A particle in a convex pentagon

The vertices are A(0, 0), B(3, 0), C(6, 3), D(2, 3) and E(0, 1). Bound the lowest eigenvalue λ of the continuum −∇² with hard walls.

Bounds are rounded outwards (lower ones down, upper ones up), and mean energies are rounded up. Gaps and errors come from the printed bounds.

Each side has a linear function d that vanishes on it, and a point's distance from it is d/|∇d|.

side | function | length | value at (5/2, 3/2) | length/distance
AB | d₁ = y | 3 | 3/2 | 2
BC | d₂ = y + 3 − x | 3√2 | 2 | 3
CD | d₃ = 3 − y | 4 | 3/2 | 8/3
DE | d₄ = x + 1 − y | 2√2 | 2 | 2
EA | d₅ = x | 1 | 5/2 | 2/5

The area is S = 11.5, the perimeter P = 15.071, and the last column adds up to Q = 10.067. As d₂ + d₄ = 4, the inradius is R ≤ 4/(√2 + √2) ≤ 1.415. With j = 2.4048255… the first zero of J₀, the classical inequalities for convex regions give:

name | inequality | bound
Hersch | λ ≥ (π/2R)² | 1.232
Makai | λ ≥ (πP/4S)² | 1.059
Faber–Krahn | λ ≥ πj²/S | 1.579
Pólya–Szegő | λ ≤ j²Q/2S | 2.532
Pólya | λ ≤ (πP/2S)² | 4.238

Next, |∇ψ|² = (1/5)(∂xψ + 2∂yψ)² + (1/5)(2∂xψ − ∂yψ)². The longest chords in these directions are (3/2)×(1, 2) (between D and (1/2, 0)) and (4/3)×(2, −1) (between D and (14/3, 5/3)). On a chord t×v, the squared derivative along v costs at least π²/t², so λ ≥ π²(4/45 + 9/80) ≥ 1.987.

Barta's bound is the infimum of −∇²φ/φ for a positive φ. With φ = d₁^0.4 d₂^0.7 d₃^0.6 d₄^0.5 d₅^0.5 that ratio is

0.24/d₁² + 0.42/d₂² + 0.24/d₃² + 0.5/d₄² + 0.25/d₅² − 0.56/(d₁d₂) + 0.48/(d₁d₃) + 0.4/(d₁d₄) + 0.84/(d₂d₃) + 1.4/(d₂d₄) + 0.7/(d₂d₅) − 0.6/(d₃d₄) − 0.5/(d₄d₅).

Exact Bernstein coefficients on 13 triangles show it to be at least 1.09. At (2.3, 1.5), where d = (1.5, 2.2, 1.5, 1.8, 2.3), it is 1.097. This bound is below Faber–Krahn's.

Crouzeix–Raviart elements prove λ₂ ≥ 3.88, so Temple's bound is mean − variance/(3.88 − mean). The trial states are d₁d₂d₃d₄d₅ times a polynomial. The mean energy and variance below belong to the polynomial that is best for Temple, and Rayleigh's upper bound has its own.

degree | terms | mean | variance | Temple | Rayleigh | gap/Rayleigh | time
0 | 1 | 2.701 | 6.14 | no bound | 2.701 | – | 4 ms
1 | 3 | 2.1432 | 1.177 | 1.465 | 2.122 | 31% | 5 ms
2 | 6 | 2.117 | 1.03 | 1.532 | 2.093 | 27% | 6 ms
4 | 15 | 2.1704 | 0.6814 | 1.771 | 2.061 | 14% | 10 ms
6 | 28 | 2.226 | 0.619 | 1.851 | 2.056 | 10% | 20 ms
8 | 45 | 2.1909 | 0.4965 | 1.896 | 2.05466 | 7.7% | 30 ms

Lehmann–Goerisch with 516 quintic finite-element functions gives 2.053900 ≤ λ ≤ 2.053909. Measured from the latter, Temple's error at degree 8 is about 210 times Rayleigh's. At E, with 135.0°, ψ grows as r^1.33, but these polynomials as r².